How many s, p, d, f and g electrons does the neptunium atom have?

The neptunium atom has 93 electrons and a fixed nucleus, with H = Σᵢ(−½∇ᵢ² − 93/rᵢ) + W (continuum, nonrelativistic, atomic units), where W sums 1/rᵢⱼ over 4278 pairs. Let n count the electrons with orbital angular momentum l. Bound ⟨n⟩ in an exact ground state, of energy E.

Bounds are rounded outwards (lower ones down, upper ones up). The gap and percentages come from the printed numbers.

The Hartree–Fock determinant [Rn] 5f⁶ 7s ⁸F gives E ≤ −26331. So for any number t, a lower bound L on H + tn gives, in the ground state, t⟨n⟩ ≥ L − E ≥ L + 26331. Smearing the 93 electrons to Gaussians of width s lowers their repulsion, and their difference from a screening charge (charges q shaped like exp(−r²/a²)) has a positive Coulomb energy. Dropping that square gives Onsager's inequality W ≥ Σᵢu(rᵢ) − D, with u(r) = maxₛ[Σq erf(r/√(a² + s²))/r − 1/(√(2π)s)] and D = ΣΣqq′/√(π(a² + a′²)). That leaves independent electrons, whose lowest levels we add up. At t = 0, (q, a) = (3.9, 0.023), (15.9, 0.087), (38.6, 0.27), (32.6, 0.91) gives D ≤ 10229.55 (the unrounded sum of self-energies near 264, 1159, 2202, 466 and cross terms near 778, 627, 158, 2441, 640, 1496). At a few radii, with one term for each Gaussian and the smeared electron's self-energy last, adding the terms as rounded:

r | best s | u(r) | screened charge 93 − ru
0.01 | 0.012 | 162 + 203 + 161 + 40 − 33 = 533 | 87.7
0.03 | 0.017 | 112 + 195 + 160 + 40 − 23 = 484 | 78.5
0.1 | 0.035 | 39.0 + 138.1 + 153.1 + 40.2 − 11.4 = 359.0 | 57.1
0.3 | 0.083 | 13.0 + 53.0 + 111.5 + 38.9 − 4.8 = 211.6 | 29.5
1 | 0.30 | 3.90 + 15.90 + 38.58 + 28.04 − 1.33 = 85.09 | 7.9
3 | 1.2 | 1.30 + 5.30 + 12.86 + 10.81 − 0.33 = 29.94 | 3.2
10 | 4.2 | 0.390 + 1.589 + 3.857 + 3.257 − 0.095 = 8.998 | 3.0

Lower bounds on the filled levels of −½∇² − 93/r + u are 1s² −3806.42, 2s² −666.74, 2p⁶ −647.24, 3s² −170.16, 3p⁶ −160.13, 3d¹⁰ −140.94, 4s² −43.69, 4p⁶ −38.95, 4d¹⁰ −30.00, 4f¹⁴ −17.53, 5s² −9.70, 5p⁶ −7.81, 5d¹⁰ −4.44, 6s² −1.60, 6p⁶ −1.15, 5f⁷ −0.62, so E ≥ −16531.86 − 10229.55 ≥ −26762. That gap, 431 or 1.6% of the upper bound's size, gets divided by t, so t can't be small, while a large t distorts the atom.

The term tn shifts every level of one l by t, so t > 0 bounds the count from below and t < 0 from above. Each time the screening is refitted and the levels are refilled. An l that the determinant leaves empty is only lowered. The table has the best t tried from a round series, and, if that gives information, a smaller and a larger one.

l | t | L | count
s | 100 | −26054 | ≥ 2.7
s | 200 | −25507 | ≥ 4.1
s | 500 | −24307 | ≥ 4.0
s | −20 | −27293 | ≤ 48.1
s | −50 | −28505 | ≤ 43.5
s | −100 | −31172 | ≤ 48.5
p | 70 | −25624 | ≥ 10.1
p | 150 | −24664 | ≥ 11.1
p | 300 | −23608 | ≥ 9.0
p | −20 | −27630 | ≤ 65.0
p | −50 | −29260 | ≤ 58.6
p | −100 | −32692 | ≤ 63.7
d | 70 | −25655 | ≥ 9.6
d | 150 | −24855 | ≥ 9.8
d | 300 | −24631 | ≥ 5.6
d | −20 | −27705 | ≤ 68.7
d | −50 | −29474 | ≤ 62.9
d | −100 | −33009 | ≤ 66.8
f | 3000 | −26382 | ≥ −0.1 (no information)
f | −20 | −27546 | ≤ 60.8
f | −50 | −29024 | ≤ 53.9
f | −100 | −32154 | ≤ 58.3
g | −15 | −27036 | ≤ 47.0
g | −30 | −27532 | ≤ 40.1
g | −70 | −29440 | ≤ 44.5

With the p levels raised by 150, (q, a) = (3.8, 0.023), (15.3, 0.086), (34, 0.25), (36.9, 0.9) gives D ≤ 9718.46 and, per electron, the lower bounds 1s² −3817.70, 2s² −675.96, 2p⁶ −506.75, 3s² −178.17, 3d¹⁰ −149.16, 4s² −50.13, 4d¹⁰ −36.52, 4f¹⁴ −24.19, 3p⁶ −18.23, 5s² −12.97, 5d¹⁰ −7.32, 5f¹⁴ −2.79, 6s² −2.62, 6d¹⁰ −1.13, 7s −0.96, so H + tn ≥ −14944.96 − 9718.46 ≥ −24664. Compared with t = 0, the filling has 7 more in 5f, 10 more in 6d and 1 more in 7s, with 6 fewer in 4p, 6 fewer in 5p and 6 fewer in 6p. Hence the p count is ≥ (−24664 + 26331)/150 ≥ 11.1.

With the d levels raised by 150, (q, a) = (5.1, 0.027), (21.1, 0.11), (29.6, 0.32), (32.8, 1) gives D ≤ 9213.99 and, per electron, the lower bounds 1s² −3828.17, 2s² −685.71, 2p⁶ −666.32, 3s² −186.50, 3p⁶ −176.57, 4s² −56.27, 4p⁶ −51.61, 4f¹⁴ −30.92, 5s² −16.49, 5p⁶ −14.42, 3d¹⁰ −7.82, 5f¹⁴ −5.86, 6s² −4.34, 6p⁶ −3.58, 7s² −1.62, 7p⁶ −1.40, 6f⁵ −1.14, so H + tn ≥ −15640.42 − 9213.99 ≥ −24855. Compared with t = 0, the filling has 7 more in 5f, 5 more in 6f, 2 more in 7s and 6 more in 7p, with 10 fewer in 4d and 10 fewer in 5d. Hence the d count is ≥ (−24855 + 26331)/150 ≥ 9.8.

With the g levels lowered by 30, (q, a) = (4.7, 0.026), (18.5, 0.099), (40.3, 0.32), (26.4, 1.6) gives D ≤ 9219.40 and, per electron, the lower bounds 1s² −3824.69, 2s² −683.14, 2p⁶ −663.56, 3s² −185.23, 3p⁶ −175.27, 3d¹⁰ −156.38, 4s² −55.93, 4p⁶ −51.24, 4d¹⁰ −42.44, 5g¹⁸ −33.49, 6g¹⁸ −30.48, 4f¹¹ −30.34, so H + tn ≥ −18311.80 − 9219.40 ≥ −27532. Compared with t = 0, the filling has 18 more in 5g and 18 more in 6g, with 3 fewer in 4f, 2 fewer in 5s, 6 fewer in 5p, 10 fewer in 5d, 7 fewer in 5f, 2 fewer in 6s and 6 fewer in 6p. Hence the g count is ≤ (−27532 + 26331)/(−30) ≤ 40.1.

Taking the best rows, and that each count lies between 0 and 93:

l | determinant | certified
s | 2 + 2 + 2 + 2 + 2 + 2 + 1 | 4.1 to 43.5
p | 6 + 6 + 6 + 6 + 6 | 11.1 to 58.6
d | 10 + 10 + 10 | 9.8 to 62.9
f | 14 + 6 | 0.0 to 53.9
g | 0 | 0.0 to 40.1

The lower bounds account for 25.0 of the 93 electrons, or 27%. The table shows a positive mean count for s, p and d, and leaves that open for f and g.